Temple and Schur bounds for Mn₅ as a 5-site fragment of the square lattice

All 5 sites are Mn²⁺ (s = 5/2). H = Σ J Sᵢ·Sⱼ over 5 bonds (model values, cm⁻¹):
J = 5 on 1–2, 4–5
J = 4 on 1–4, 2–3, 2–5
Bound E(S), the lowest energy of total spin S, and find the ground state's spin.

Bounds are rounded outwards (lower ones down, upper ones up), and the squared elements w and the terms of Schur's sum are rounded up. Errors and differences come from the printed numbers.

With S(…) summing spins, H is H₀ = 4 S(1,5)·S₄ + 4 S(1,3,4,5)·S₂ plus V = S₁·S₂ − 4 S₂·S₄ + S₄·S₅. If S(1,5), S(1,4,5) and S(1,3,4,5) have spins a, b and c, H₀ has Kambe's levels ε = −2 a(a+1) + 2 b(b+1) − 2 c(c+1) + 2 S(S+1) − 35. Piece by piece,
  S₁·S₂ ≥ −(5/2)×(5/2 + 1) = −8.75
  −4 S₂·S₄ ≥ −4×(5/2)×(5/2) = −25
  S₄·S₅ ≥ −(5/2)×(5/2 + 1) = −8.75
So V ≥ −8.75 − 25 − 8.75 = −42.5.

By Weyl, a sector's nth level is at least its nth ε − 42.5; ρ is this bound for n = 2. Its first Kambe state has ⟨H⟩ = η ≥ E, where each bond of V adds J × projection factors × the dot product of the groups it joins. V's squared elements w to other states follow from 6j symbols, and only nonzero ones are listed. Temple gives E ≥ η − Σw/(ρ − η) if η < ρ. The Schur complement gives E ≥ L if L < ρ and Σ w/(ε − 42.5 − L) ≤ η − L.

S = 5/2, 111 multiplets: (a, b, c) = (5, 5/2, 5) at ε = −120, (5, 7/2, 5) at −106, (5, 5/2, 4) at −100, (4, 5/2, 5) at −100, …
  η = −120 + 1×(3/7)×(−15) − 4×(−5/14)×(−15) + 1×(1/2)×(−15) = −2175/14, between −155.3572 and −155.3571, and ρ = −148.5.
  To (5, 7/2, 5) at −106: w = (1 + 2×4)²×675/784 < 69.739
  To (5, 5/2, 4) at −100: w = (6×1 + 5×4)²×275/7056 < 26.347
  To (4, 5/2, 5) at −100: w = (6×1 + 7×1)²×275/7056 < 6.5866
  To (4, 3/2, 4) at −90: w < 1.5561
  To (5, 7/2, 4) at −86: w = (1 + 2×4)²×25/2352 < 0.86097
  To (4, 7/2, 5) at −86: w < 0.01063
  To (4, 5/2, 4) at −80: w < 0.047635
  To (4, 7/2, 4) at −66: w < 0.00013123
  Temple: E ≥ −155.3572 − 105.14806623/6.8571 ≥ −170.70, worse than Weyl's −162.5.
  Schur: L = −162.2 works, as 69.739/13.7 + 26.347/19.7 + 6.5866/19.7 + 1.5561/29.7 + 0.86097/33.7 + 0.01063/33.7 + 0.047635/39.7 + 0.00013123/53.7 ≤ 5.0905 + 1.3375 + 0.3344 + 0.0524 + 0.0256 + 0.0004 + 0.0012 + 0.0001 = 6.8421 ≤ 6.8428.

S = 3/2, 84 multiplets: (a, b, c) = (5, 5/2, 4) at ε = −110, (4, 3/2, 4) at −100, (5, 7/2, 4) at −96, (5, 5/2, 3) at −94, …
  η = −110 + 1×(3/7)×(−25/2) − 4×(−5/14)×(−25/2) + 1×(1/2)×(−15) = −985/7, between −140.715 and −140.714, and ρ = −142.5.
  To (4, 3/2, 4) at −100: w < 1.99
  To (5, 7/2, 4) at −96: w = (1 + 2×4)²×20625/12544 < 133.2
  To (5, 5/2, 3) at −94: w = (6×1 + 5×4)²×75/1372 < 36.96
  To (4, 5/2, 4) at −90: w = (5×1 + 7×1)²×275/7056 < 5.613
  To (4, 3/2, 3) at −84: w < 0.9208
  To (5, 7/2, 3) at −80: w = (1 + 2×4)²×2025/87808 < 1.868
  To (4, 7/2, 4) at −76: w < 0.0203
  To (4, 5/2, 3) at −74: w < 0.06682
  To (4, 7/2, 3) at −60: w < 0.0002848
  Temple fails, as η ≥ ρ.
  Schur: L = −152.84 works, as 1.99/10.34 + 133.2/14.34 + 36.96/16.34 + 5.613/20.34 + 0.9208/26.34 + 1.868/30.34 + 0.0203/34.34 + 0.06682/36.34 + 0.0002848/50.34 ≤ 0.193 + 9.289 + 2.262 + 0.276 + 0.035 + 0.062 + 0.001 + 0.002 + 0.001 = 12.121 ≤ 12.125. Weyl's −152.5 is better.

S = 7/2, 120 multiplets: (a, b, c) = (5, 7/2, 6) at ε = −116, (5, 5/2, 5) at −106, (5, 9/2, 6) at −98, (4, 7/2, 6) at −96, …
  η = −116 + 1×(37/108)×(−35/2) − 4×(−11/108)×(−35/2) + 1×(1/2)×(−23/2) = −134.875, and ρ = −148.5.
  To (5, 5/2, 5) at −106: w = (1 + 2×4)²×975/704 < 112.2
  To (5, 9/2, 6) at −98: w = (1 + 2×4)²×15925/23328 < 55.3
  To (4, 7/2, 6) at −96: w = (35×1 + 54×1)²×1/729 < 10.87
  To (5, 7/2, 5) at −92: w = (37×1 + 11×4)²×325/513216 < 4.155
  To (4, 5/2, 5) at −86: w < 1.693
  To (4, 9/2, 6) at −78: w < 0.007502
  To (5, 9/2, 5) at −74: w = (1 + 2×4)²×3185/513216 < 0.5027
  To (4, 7/2, 5) at −72: w < 0.04053
  To (4, 9/2, 5) at −54: w < 0.0000682
  Temple fails, as η ≥ ρ.
  Schur: L = −155.51 works, as 112.2/7.01 + 55.3/15.01 + 10.87/17.01 + 4.155/21.01 + 1.693/27.01 + 0.007502/35.01 + 0.5027/39.01 + 0.04053/41.01 + 0.0000682/59.01 ≤ 16.006 + 3.685 + 0.64 + 0.198 + 0.063 + 0.001 + 0.013 + 0.001 + 0.001 = 20.608 ≤ 20.635.

S = 1/2, 45 multiplets: (a, b, c) = (5, 5/2, 3) at ε = −100, (4, 3/2, 3) at −90, (5, 5/2, 2) at −88, (5, 7/2, 3) at −86, …
  η = −100 + 1×(3/7)×(−10) − 4×(−5/14)×(−10) + 1×(1/2)×(−15) = −1765/14, between −126.0715 and −126.0714, and ρ = −132.5.
  To (4, 3/2, 3) at −90: w < 3.8195
  To (5, 5/2, 2) at −88: w = (6×1 + 5×4)²×27/784 < 23.281
  To (5, 7/2, 3) at −86: w = (1 + 2×4)²×1875/784 < 193.72
  To (4, 5/2, 3) at −80: w = (4×1 + 7×1)²×275/7056 < 4.7159
  To (4, 3/2, 2) at −78: w < 0.30556
  To (5, 7/2, 2) at −74: w = (1 + 2×4)²×15/784 < 1.5498
  To (4, 5/2, 2) at −68: w < 0.042092
  To (4, 7/2, 3) at −66: w < 0.029526
  To (4, 7/2, 2) at −54: w < 0.00023621
  Temple fails, as η ≥ ρ.
  Schur: L = −142.52 works, as 3.8195/10.02 + 23.281/12.02 + 193.72/14.02 + 4.7159/20.02 + 0.30556/22.02 + 1.5498/26.02 + 0.042092/32.02 + 0.029526/34.02 + 0.00023621/46.02 ≤ 0.3812 + 1.9369 + 13.8175 + 0.2356 + 0.0139 + 0.0596 + 0.0014 + 0.0009 + 0.0001 = 16.4471 ≤ 16.4485. Weyl's −142.5 is better.

Diagonalization certifies −158.0067 ≤ E(5/2) ≤ −158.0066. Errors from that upper end, relative to η − E ≈ −155.3571 + 158.0066 = 2.6495, with Schur and Ritz keeping the lowest Kambe states exactly:
  Weyl: ≥ −162.5 (170%)
  Temple: ≥ −170.70 (479%)
  1 state: ≥ −162.2 (158%), ≤ −155.3571 (100%)
  2 states: ≥ −158.62 (23%), ≤ −157.42 (22%)
  4 states: ≥ −158.32 (12%), ≤ −157.80 (7.8%)
  5 states: ≥ −158.33 (12%), ≤ −157.81 (7.4%)
  10 states: ≥ −158.025 (0.69%), ≤ −157.989 (0.66%)
  17 states: ≥ −158.0136 (0.26%), ≤ −158.0003 (0.24%)
Schur's bound holds at every size, but need not rise with it.
Second-order perturbation theory, −155.3571 − 69.739/14 − 26.347/20 − 6.5866/20 − 1.5561/30 − 0.86097/34 − 0.01063/34 − 0.047635/40 − 0.00013123/54 ≈ −162.06, is too low by 153% of η − E.

For other spins Weyl gives E(9/2) ≥ −150.5 from (5, 9/2, 7), E(11/2) ≥ −138.5 from (5, 11/2, 8), E(13/2) ≥ −122.5 from (5, 13/2, 9), and no less for the rest. So S = 5/2 is lowest, by between −155.51 + 158.0066 = 2.4966 and −140.714 + 158.0067 = 17.2927 cm⁻¹.